Nine neutrons in the 0i13/2 shell with a schematic force: bounds on the lowest I = 25/2 level

Nine neutrons occupy one j = 13/2 orbit, a finite basis of 14 states. In MeV,
H = −3 n₀ + 3 n₂ + 3 n₄ + 2 n₆ − 2 n₈ − n₁₀ + 2 n₁₂,
where n_J counts the pairs of angular momentum J = 0, 2, …, 12. Bound E, the lowest of the six levels with total spin I = 25/2.

Bounds are rounded outwards (lower ones down, upper ones up), and the certificate's collected terms down. Gaps and percentages come from the printed numbers.

⟨H⟩ depends only on the mean n_J ≥ 0, so minimizing it under any conditions that every state obeys bounds E from below. There are 9·8/2 = 36 pairs, so E ≥ 36·(−3) = −108. Written as a sum over pairs, I² fixes X = 6 n₂ + 20 n₄ + 42 n₆ + 72 n₈ + 110 n₁₀ + 156 n₁₂ at I(I + 1) + 9·7·j(j + 1) = 675/4 + 12285/4 = 3240. These sum rules give −54.95, at n₈ = 360/19 and n₁₀ = 324/19.

The square of the rank-k multipole operator (k = 2, …, 13) can't be negative. Recoupled into pairs, it is G_k = 9 + 2 Σ R_k(J) n_J ≥ 0, with R_k(J) = −14{13/2 13/2 J; 13/2 13/2 k} (a 6j symbol). The five holes form pairs too. In a channel of w = 2J + 1 states, reordering the operators counts h_J = n_J + w(1 − 2·9/14) ≥ 0 of them, so n₀ ≥ 2/7, n₂ ≥ 10/7, n₄ ≥ 18/7, n₆ ≥ 26/7, n₈ ≥ 34/7, n₁₀ ≥ 6 and n₁₂ ≥ 50/7. With v particles unpaired (the seniority), the quasi-spin Casimir gives n₀ = (9 − v)(7 − v)/28. The levels divide into 1 with v = 3 and 5 with v = 5, so n₀ ≤ 6/7.

Of these 20 inequalities the minimum violates eight. Each step imposes the violated one that raises the bound most. Only the closest runners-up are named, and bounds come from the unrounded minima.
1. G₉ = 9 − (193154 n₀ − 96577 n₂ + 74727 n₄ − 68471 n₆ + 59179 n₈ + 38051 n₁₀ + 2171 n₁₂)/96577 is −9.33 there. Imposing G₉ ≥ 0 gives E ≥ −25.05, at n₆ ≈ 6.24, n₈ ≈ 7.78 and n₁₀ ≈ 21.98. In its place, n₆ ≥ 26/7 would give −37.16, n₄ ≥ 18/7 would give −38.58 and n₁₂ ≥ 50/7 would give −42.17.
2. G₂ = 9 + (260 n₀ + 213 n₂ + 115 n₄ − 6 n₆ − 106 n₈ − 125 n₁₀ + 13 n₁₂)/130 is −18.8 there. Imposing G₂ ≥ 0 gives E ≥ −8.46, at n₀ ≈ 2.48, n₂ ≈ 5.72, n₁₀ ≈ 24.60 and n₁₂ ≈ 3.21. In its place, n₄ ≥ 18/7 would give −9.82, n₁₂ ≥ 50/7 would give −14.72 and G₈ (which was −5.8) would give −20.40.
3. Imposing n₄ ≥ 18/7 gives E ≥ 2.77, at n₀ ≈ 1.34, n₂ ≈ 4.95, n₄ = 18/7, n₁₀ ≈ 23.35 and n₁₂ ≈ 3.78. In its place, n₆ ≥ 26/7 would give −4.99.
4. Imposing n₆ ≥ 26/7 gives E ≥ 6.25, at n₀ ≈ 1.97, n₂ ≈ 2.41, n₄ = 18/7, n₆ = 26/7, n₁₀ ≈ 20.29 and n₁₂ ≈ 5.04. In its place, G₃ (which was −13) would give 3.29.
5. Imposing n₀ ≤ 6/7 gives E ≥ 6.72, at n₀ = 6/7, n₂ ≈ 1.673, n₄ = 18/7, n₆ = 26/7, n₈ ≈ 9.613, n₁₀ ≈ 8.928 and n₁₂ ≈ 8.643. In its place, G₇ (which was −11) would give 6.57.
Now all 20 hold. For a certificate, subtract the conditions with rounded multipliers, collect terms, and give all 36 pairs the lowest coefficient:
H ≥ H − 1.973 G₉ − 1.275 G₂ − 4.183 h₄ − 1.007 h₆ − 0.4223 (6/7 − n₀) − 0.01986 (X − 3240)
≥ 49.2490 − 1.1817 n₀ − 1.1812 n₂ − 1.1815 n₄ − 1.1811 n₆ − 1.1814 n₈ − 1.1813 n₁₀ − 1.1814 n₁₂
≥ 49.2490 − 36·1.1817 ≥ 6.70. The unrounded certificate, which isn't printed, proves the stronger 6.72.
Leaving out one group at a time, the linear program falls to 1.11 without the hole pairs, to 2.17 without the even-rank G_k, to 5.85 without the odd-rank G_k and to 6.57 without seniority.

Trial states in this sector bound E from above. The one of seniority 3, with n_J ≈ 0.86, 1.83, 3.09, 5.56, 6.27, 8.41, 9.99, gives E ≤ 22.35. One of greatest G₂, with n_J ≈ 0.30, 2.63, 3.88, 4.79, 6.13, 7.56, 10.73, gives E ≤ 29.86. The best I = 25/2 vector in 29 determinants (10 ms), with n_J ≈ 0.53, 2.05, 2.83, 5.00, 7.34, 9.04, 9.22, gives E ≤ 17.77. The best vector's excess of 11.07 MeV over 6.70 comes from the certificate's terms (multiplier times value in the unrounded state), led by 1.973·3.08 for G₉ (55%), 1.275·1.93 for G₂ (22%), 1.007·1.28 for h₆ (12%) and 4.183·0.257 for h₄ (10%).

For O of the form a†a†a† (T1) or a†a†a (T2), the three-body terms of O†O + OO† ≥ 0 cancel, which leaves 34 matrix conditions on the n_J, of size ≤ 7. Step 5 violates eleven, above all T2 at rank 17/2. That one implies −96 n₀ + 186 n₂ + 7 n₄ + 67 n₆ − 66 n₈ − 22 n₁₀ + 20 n₁₂ ≥ 0, where step 5 has −162, and this cut alone gives 8.37. With all 34, a minimum (uncertified) has n_J ≈ 0.86, 2.14, 2.57, 4.03, 7.86, 9.85, 8.70.
conditions | E ≥ | gap | time
sum rules | −54.95 | 1218% | <1 ms
linear program | 6.72 | 185% | 1 ms
+ T1 | 6.72 | 185% | 20 ms
+ T2 | 11.43 | 106% | 50 ms
Gaps to the upper bound are shares of the 5.97 MeV of binding below 23.74, the mean energy of all states. So 11.43 ≤ E ≤ 17.77 MeV, with the lower bound from the T2 row, whose own certificate isn't printed.

Nearby spins have these numbers of levels, two lower bounds and upper bound.
I | levels | linear program | + T1, T2 | E ≤
17/2 | 8 | 4.97 | 9.81 | 18.10
19/2 | 7 | 5.35 | 10.13 | 18.23
21/2 | 8 | 5.76 | 10.48 | 15.10
23/2 | 6 | 6.22 | 10.91 | 17.73
25/2 | 6 | 6.72 | 11.43 | 17.77
27/2 | 5 | 7.25 | 12.05 | 17.40
29/2 | 5 | 7.83 | 12.76 | 16.12
31/2 | 3 | 11.49 | 16.29 | 22.24
A further trial vector, of unrestricted spin, puts the ground state at or below 12.50. Run on all 22 possible spins, listed or not, the linear program leaves I ≤ 33/2 for it, the least bound among the rest being 12.88 at I = 35/2. Adding T1 and T2 leaves 3/2 ≤ I ≤ 27/2, the least bound among the rest being 12.76 at I = 29/2.